Two-electron density-matrix bounds for quintet CrH⁻ at 2 Å, (8e, 8o)

The bond is stretched from 1.68 to 2 Å. H is the Coulomb Hamiltonian of 8 electrons in the 8 natural orbitals of a ⁵A₁ CASSCF/cc-pVDZ solution, with 9 inner orbitals (5 a₁, 2 b₁, 2 b₂) kept full. This finite model is defined by its integrals in double precision, and its lower bounds say nothing about the continuum.

Orbitals (C2v labels; main atomic weights; outer means beyond the valence shells):
1 (a₁): σ; H 1s 75%, Cr 4s 19%
2 (a₁): σ on Cr; Cr 4s 65%, Cr 3d 10%, non-valence 18%
3 (a₁), 4 (a₂): Cr 3dδ
5 (b₁), 6 (b₂): Cr 3dπ
7 (a₁): partly outer Cr dσ
8 (a₁): partly outer σ

The determinant Φ with occupations |22111100⟩ and unpaired spins up lies at −1043.8578 hartree. E is H's lowest quintet eigenvalue, in millihartree (mEh) from there, and −E will be called the correlation energy. How closely does each positivity condition bound E, and what does it forbid?

Energy bounds are rounded outwards (lower ones down, upper ones up). The gaps and percentages that follow come from the printed numbers, and are rounded down where marked ≥.

⟨H⟩ is linear in the one- and two-electron density matrices (the moments), so its minimum under conditions that every state obeys is a lower bound, here certified in interval arithmetic. The minimizing moments are called the optimum. With annihilators a, occupations n = a†a and their total N, ⟨B†B⟩ ≥ 0 for any linear combination B of monomials aa (D), a†a† (Q) or a†a (G). For aaa (T1) or a†aa (T2), the three-electron terms cancel in ⟨B†B + BB†⟩ ≥ 0. With S_z = S = 2, the sum rules are ⟨X(N↑ − 6)⟩ = ⟨X(N↓ − 2)⟩ = ⟨XS₊⟩ = 0 for X = 1 or a†a. They fix 15 ↑↑, 12 ↑↓ and 1 ↓↓ electron pairs, and 1, 12 and 15 hole pairs. The 912 distinct moments fill blocks of these sizes.
operators | A₁ | A₂ | B₁ | B₂
D, Q, ΔS_z = 0 | 28 | 12 | 12 | 12
D, Q, ΔS_z = ±1 | 10 | 6 | 6 | 6
G, ΔS_z = 0 | 56 | 24 | 24 | 24
G, ΔS_z = ±1 | 28 | 12 | 12 | 12
T1, ΔS_z = ±1/2 | 68 | 52 | 52 | 52
T1, ΔS_z = ±3/2 | 11 | 15 | 15 | 15
T2, ΔS_z = ±1/2 | 244 | 164 | 164 | 164
T2, ΔS_z = ±3/2 | 68 | 52 | 52 | 52

H couples Φ by V = 32 mEh to a function with occupations |21111110⟩ that lies Δ = 116 above it, so those two alone reach about Δ/2 − √(V² + Δ²/4) = −8.2. Full CI (180 ⁵A₁ functions) gives a state Ψ with the leading weights |22111100⟩ 0.831, |21111110⟩ 0.105, |20111120⟩ 0.046, |02111102⟩ 0.0093, |11111102⟩ 0.0030, |12111101⟩ 0.0015 and occupations 1.970, 1.795, 1.000, 1.000, 1.000, 1.000, 0.202, 0.033. Ψ proves E ≤ −37.2605 and is numerically exact, so a lower bound's gap to that is its own slack. Among cheaper upper bounds, CISD (97 functions) gives −34.7 and CISDT (157 functions) gives −36.56, with excitations counted by orbital occupations.

In the ladder, Pauli caps each spin orbital at one electron. An eigenvalue is the least value of a condition's mean square over B with coefficients of norm 1, and the last column has those below −10⁻⁵ of the next two conditions, at each optimum.
conditions | E ≥ | gap | gap over −E | seconds | eigenvalues
D | −3465 | 3427.7395 | 9199% | 0.8 | Q −3.0, G −10
D+Pauli | −2385 | 2347.7395 | 6301% | 0.9 | Q −1.0, G −5.0
DQ | −470 | 432.7395 | 1161% | 1.0 | G −1.3, T1 −0.34
DG | −39.44 | 2.1795 | 5.8% | 1.9 | Q −0.020, T1 −0.018
DQG | −38.582 | 1.3215 | 3.5% | 1.8 | T1 −0.0056, T2 −0.0076
DQG+T1 | −37.3407 | 0.0802 | 0.22% | 3.9 | T2 −0.00042
DQG+T2 | −37.2629 | 0.0024 | 0.0064% | 23 | –
DQG+T1+T2 | −37.2622 | 0.0017 | 0.0046% | 26 | –

D alone lets orbital 1 [σ] hold 3.35 electrons, and Pauli closes 32% of the D gap.

The D+Pauli optimum violates Q, for example on orbitals 5, 6 [Cr 3dπ]. For B = a†₅↑a†₆↑, B†B = (1−n₅↑)(1−n₆↑) = 1 − n₅↑ − n₆↑ + n₅↑n₆↑ has the rounded mean 0.000 in Ψ, but −0.973 in that optimum. In all, Q closes 82% of the D+Pauli gap. Imposing this inequality alone gains next to nothing. All of Q on these 2 orbitals gains next to nothing.

The DQ optimum violates G, for example on orbitals 1 [σ] and 3 [Cr 3dδ]. For B = a†₃↑a₁↓, B†B = n₁↓(1−n₃↑) = n₁↓ − n₁↓n₃↑ has the mean 0.011 in Ψ, but −0.361 in that optimum. In all, G closes 99.7% of the DQ gap. Imposing this inequality alone gains next to nothing. All of G on these 2 orbitals gains next to nothing.

The DG optimum violates Q, for example on orbitals 1 [σ], 2 [σ on Cr] and 7 [partly outer Cr dσ]. Take B₁ = a†₇↑a†₇↓, B₂ = a†₂↑a†₂↓ and B₃ = a†₁↑a†₁↓.
rounded mean of | Ψ | DG
B₁†B₁ = (1−n₇↑)(1−n₇↓) = 1 − n₇↑ − n₇↓ + n₇↑n₇↓ | 0.845 | 0.840
B₂†B₂ = (1−n₂↑)(1−n₂↓) = 1 − n₂↑ − n₂↓ + n₂↑n₂↓ | 0.047 | 0.048
B₃†B₃ = (1−n₁↑)(1−n₁↓) = 1 − n₁↑ − n₁↓ + n₁↑n₁↓ | 0.012 | 0.014
B₁†B₂ = a₇↓a₇↑a†₂↑a†₂↓ = a†₂↑a†₂↓a₇↓a₇↑ | −0.197 | −0.201
B₁†B₃ = a₇↓a₇↑a†₁↑a†₁↓ = a†₁↑a†₁↓a₇↓a₇↑ | 0.003 | −0.019
B₂†B₃ = a₂↓a₂↑a†₁↑a†₁↓ = a†₁↑a†₁↓a₂↓a₂↑ | 0.001 | −0.012
For B = B₁ + 3B₂ + 2B₃, the last column gives ⟨B†B⟩ = 0.840 + 9×0.048 + 4×0.014 − 6×0.201 − 4×0.019 − 12×0.012 = −0.098, against 0.158 in Ψ. In all, Q closes 39% of the DG gap. Imposing this 3×3 block alone gives E ≥ −39.35, or 10% of the gain from Q. All of Q on these 3 orbitals gives E ≥ −39.27, or 20% of that gain.

The DQG optimum violates T1, for example on orbitals 5 [Cr 3dπ], 7 [partly outer Cr dσ] and 8 [partly outer σ]. Take B₁ = a₇↓a₅↓a₅↑ and B₂ = a₈↓a₅↓a₅↑ (braces are anticommutators).
rounded mean of | Ψ | DQG
{B₁†, B₁} = n₅↑n₅↓n₇↓ + (1−n₅↑)(1−n₅↓)(1−n₇↓) = 1 − n₅↑ − n₅↓ − n₇↓ + n₅↑n₅↓ + n₅↑n₇↓ + n₅↓n₇↓ | 0.0000 | 0.0003
{B₂†, B₂} = n₅↑n₅↓n₈↓ + (1−n₅↑)(1−n₅↓)(1−n₈↓) | 0.0000 | 0.0000
{B₁†, B₂} = [n₅↑n₅↓ − (1−n₅↑)(1−n₅↓)]a†₇↓a₈↓ = −(1 − n₅↑ − n₅↓)a†₇↓a₈↓ | 0.0000 | −0.0016
In the last column B₂ has a mean square of about zero, which by Cauchy–Schwarz leaves no room for such a cross term. For B = B₁ + B₂, ⟨B†B + BB†⟩ = 0.0003 + 0.0000 − 2×0.0016 = −0.0029, against 0.0000 in Ψ. In all, T1 closes 94% of the DQG gap. Imposing this 2×2 block alone gives E ≥ −38.569, or 1.0% of the gain from T1. All of T1 on these 3 orbitals gives E ≥ −38.545, or 3.0% of that gain.

The DQG optimum violates T2, for example on orbitals 7 [partly outer Cr dσ] and 8 [partly outer σ]. For B = a†₈↓a₈↑a₇↑, {B†, B} = n₇↑n₈↑(1−n₈↓) + (1−n₇↑)(1−n₈↑)n₈↓ = n₈↓ + n₇↑n₈↑ − n₇↑n₈↓ − n₈↑n₈↓ has the mean 0.0009 in Ψ, but −0.0007 in that optimum. In all, T2 closes 99.8% of the DQG gap. Imposing this inequality alone gives E ≥ −38.580, or 0.2% of the gain from T2. All of T2 on these 2 orbitals gives E ≥ −38.580, or 0.2% of that gain.

The DQG+T1 optimum violates T2, for example on orbitals 5 [Cr 3dπ], 7 [partly outer Cr dσ] and 8 [partly outer σ]. Take B₁ = a†₇↓a₅↓a₅↑ and B₂ = a†₈↓a₅↓a₅↑.
rounded mean of | Ψ | DQG+T1
{B₁†, B₁} = n₅↑n₅↓(1−n₇↓) + (1−n₅↑)(1−n₅↓)n₇↓ = n₇↓ + n₅↑n₅↓ − n₅↑n₇↓ − n₅↓n₇↓ | 0.000000 | 0.000050
{B₂†, B₂} = n₅↑n₅↓(1−n₈↓) + (1−n₅↑)(1−n₅↓)n₈↓ | 0.000000 | 0.000020
{B₁†, B₂} = −[n₅↑n₅↓ − (1−n₅↑)(1−n₅↓)]a†₈↓a₇↓ = (1 − n₅↑ − n₅↓)a†₈↓a₇↓ | 0.000000 | 0.000050
In the last column the cross term's size exceeds the Cauchy–Schwarz limit √(0.000050×0.000020) = 0.000032. For B = B₁ − B₂, ⟨B†B + BB†⟩ = 0.000050 + 0.000020 − 2×0.000050 = −0.000030, against 0.000000 in Ψ. In all, T2 closes 98% of the DQG+T1 gap. Imposing this 2×2 block alone gains next to nothing. All of T2 on these 3 orbitals gains next to nothing.

The optima's moments, here and above, are uncertified. In this selection, n with no arrow counts both spins, and S is an orbital's spin.
rounded mean of | Ψ | DQG+T1+T2 | DQG+T1 | DQG | DQ
n₁ | 1.970 | 1.970 | 1.970 | 1.966 | 1.000
n₂ | 1.795 | 1.795 | 1.795 | 1.793 | 1.017
n₃, n₄ | 1.000 | 1.000 | 1.000 | 1.000 | 1.000
n₅, n₆ | 1.000 | 1.000 | 1.000 | 0.999 | 1.000
n₇ | 0.202 | 0.202 | 0.203 | 0.207 | 1.012
n₈ | 0.033 | 0.033 | 0.033 | 0.036 | 0.971
a†₇↑a†₇↓a₂↓a₂↑ | −0.197 | −0.197 | −0.197 | −0.199 | 0.045
a†₈↑a†₈↓a₁↓a₁↑ | −0.105 | −0.105 | −0.105 | −0.110 | −0.001
a†₈↑a†₈↓a₂↓a₂↑ | −0.014 | −0.014 | −0.014 | −0.020 | 0.014
S₃·S₄ | 0.250 | 0.250 | 0.250 | 0.250 | 0.154
S₃·S₅ | 0.250 | 0.250 | 0.250 | 0.249 | 0.152

So −37.2622 ≤ E ≤ −37.2605. CISD provably holds at least 34.7/38.582 ≥ 89.9% of the correlation energy by DQG, and 34.7/37.2622 ≥ 93.1% by DQG+T1+T2.